Barta bounds for the 6fδ level of OLi¹⁰⁺ at R = 5

An electron in ℝ³ has H = −½Δ − 8/r_A − 3/r_B in atomic units, with A and B fixed 5 apart. With ξ = (r_A+r_B)/5 and η = (r_B−r_A)/5, 6fδ is ρ²e^(2iφ)f(ξ)g(η), in cylindrical ρ and φ, where f has 2 nodes and g has one node. We enclose its energy E without any integral.

Bounds are rounded outwards (lower ones down, upper ones up). Gaps come from the printed bounds.

For E = −(2/25)p², 2r_Ar_B(H−E) acts on fg as the sum of
X = −(ξ²−1)∂² − 6ξ∂ + p²(ξ²−1) − 55ξ and Y = −(1−η²)∂² + 6η∂ + p²(1−η²) − 25η.
X's third eigenvalue α and Y's second β grow with p and cancel at 6fδ, so α + β ≥ 0 at some p proves E ≥ −(2/25)p². Barta's inequality, applied between the nodes, keeps them within the ranges of Xf/f and Yg/g for trial functions with the right numbers of nodes. These ratios have poles unless Xf and Yg vanish at the nodes.

From below, take p = 4.12, t = (ξ−1)/(ξ+1) in [0,1), and f = (ξ+1)^(3.68) e^(−4.12ξ)h(t). Then Xf/f has the term (8.24×6.68 − 55)ξ ≥ 0.0432, and the rest is −41.363 − 20.902t − [t(1−t)²h″ + (3 − 11.12t − 8.36t²)h′]/h. Put h = (t−0.152)(t−0.337)exp(∫v dt) with v ≈ 0.277 + 0.132t, which makes Xf vanish at 0.152 and 0.337. That makes the rest
−13.557 − 2.062t + 3.957t² + 0.497t³ − 0.038t⁴ − 0.018t⁵,
whose turning and end values are −13.557 at t = 0, −13.817 at 0.25 and −11.220 at 1. Adding the ξ term's 0.0432, α ≥ −13.78.
Put g = (η−0.67)exp(∫v dη) with v = ℓ + (η−0.67)(0.76), where ℓ ≈ 3.647 has the least degree that makes Yg vanish at 0.67. Then Yg/g = 16.974 − 25η − 16.974η² − (1−η²)(10.607 + 4.770η + 0.578η²) + 6η(3.138 + 0.76η) − (−9.367 − 7.295η − 1.52η²), the last bracket coming from differentiating the factor (η−0.67). That is
15.734 − 3.647η − 0.865η² + 4.770η³ + 0.578η⁴,
whose turning and end values are 14.325 at η = −1, 16.791 at −0.46, 14.313 at 0.54 and 16.570 at 1. So β ≥ 14.31, α + β ≥ 0.53, and E ≥ −(2/25)(4.12)² ≥ −1.358. Here and below, coefficients are shown rounded, but each step and value uses the exact ones.

From above, take p = 4.0655, and f = (ξ+1)^(3.7642) e^(−4.0655ξ)h(t). Then Xf/f has the term (8.131×6.7642 − 55)ξ ≤ −0.0002898, and the rest is −41.8993 − 21.6976t − [t(1−t)²h″ + (3 − 10.7336t − 8.5284t²)h′]/h. Put h = (t−0.15615)(t−0.34283)exp(∫v dt) with v ≈ 0.3505 − 0.0773t, which makes Xf vanish at 0.15615 and 0.34283. That makes the rest
−14.9877 − 0.0621t + 0.3617t² − 0.5098t³ + 0.0661t⁴ − 0.0060t⁵,
whose turning and end values are −14.9877 at t = 0, −14.9908 at 0.11, −14.9857 at 0.40 and −15.1377 at 1. Adding the ξ term's −0.0002898, α ≤ −14.985.
Put g = (η−0.6656)exp(∫v dη) with v = ℓ + (η−0.6656)(0.2556), where ℓ ≈ 3.5851 has the least degree that makes Yg vanish at 0.6656. Then Yg/g = 16.5283 − 25η − 16.5283η² − (1−η²)(11.9174 + 1.7457η + 0.0653η²) + 6η(3.4149 + 0.2556η) − (−10.2612 − 7.1701η − 0.5112η²)
= 14.8721 + 0.9141η − 2.6314η² + 1.7457η³ + 0.0653η⁴,
whose turning and end values are 9.6463 at η = −1, 14.9646 at 0.22, 14.8346 at 0.74 and 14.9658 at 1. So β ≤ 14.966, α + β ≤ −0.019, and E ≤ −(2/25)(4.0655)² ≤ −1.3222.

At p = 4.12, α's floor −13.78 becomes −18.65 with the node 0.152 at 0.142, −104.75 with the node 0.152 at 0.162, −100.55 with the node 0.337 at 0.327 and −17.68 with the node 0.337 at 0.347. At p = 4.12, β's floor 14.31 becomes 10.65 with the node 0.67 at 0.62, 9.42 with the node 0.67 at 0.72 and 6.70 without the coefficient 0.76. Without (ξ+1)^(3.68), Xf/f would fall like −30.28ξ and give no bound.

Tuning p, the nodes and the polynomials in the two exponents, of the listed degrees in t and η, gives these bounds on E. It starts from a fit to the finite-difference results below. The slack is how far the floors lie under α and β at the true p.
degrees | lower | upper | gap/(−E) | slack under α, β | time
2, 1 | −1.46 | −1.31 | 11% | 0.007, 5 | 0.1 s
2, 2 | −1.343 | −1.322 | 1.6% | 0.007, 0.8 | 0.1 s
3, 3 | −1.3275 | −1.3243 | 0.24% | 6×10⁻⁵, 0.1 | 0.1 s
3, 4 | −1.32515 | −1.32471 | 0.033% | 6×10⁻⁵, 0.01 | 0.1 s
4, 5 | −1.324885 | −1.324820 | 0.0049% | 9×10⁻⁶, 0.002 | 0.1 s
5, 7 | −1.3248354 | −1.3248329 | 0.00019% | <10⁻⁶, 2×10⁻⁵ | 0.3 s

Finite differences, uncertified, give E ≈ −1.32483 and α = −β ≈ −14.89, with f vanishing at t ≈ 0.156 and 0.342 and g vanishing at η ≈ 0.666.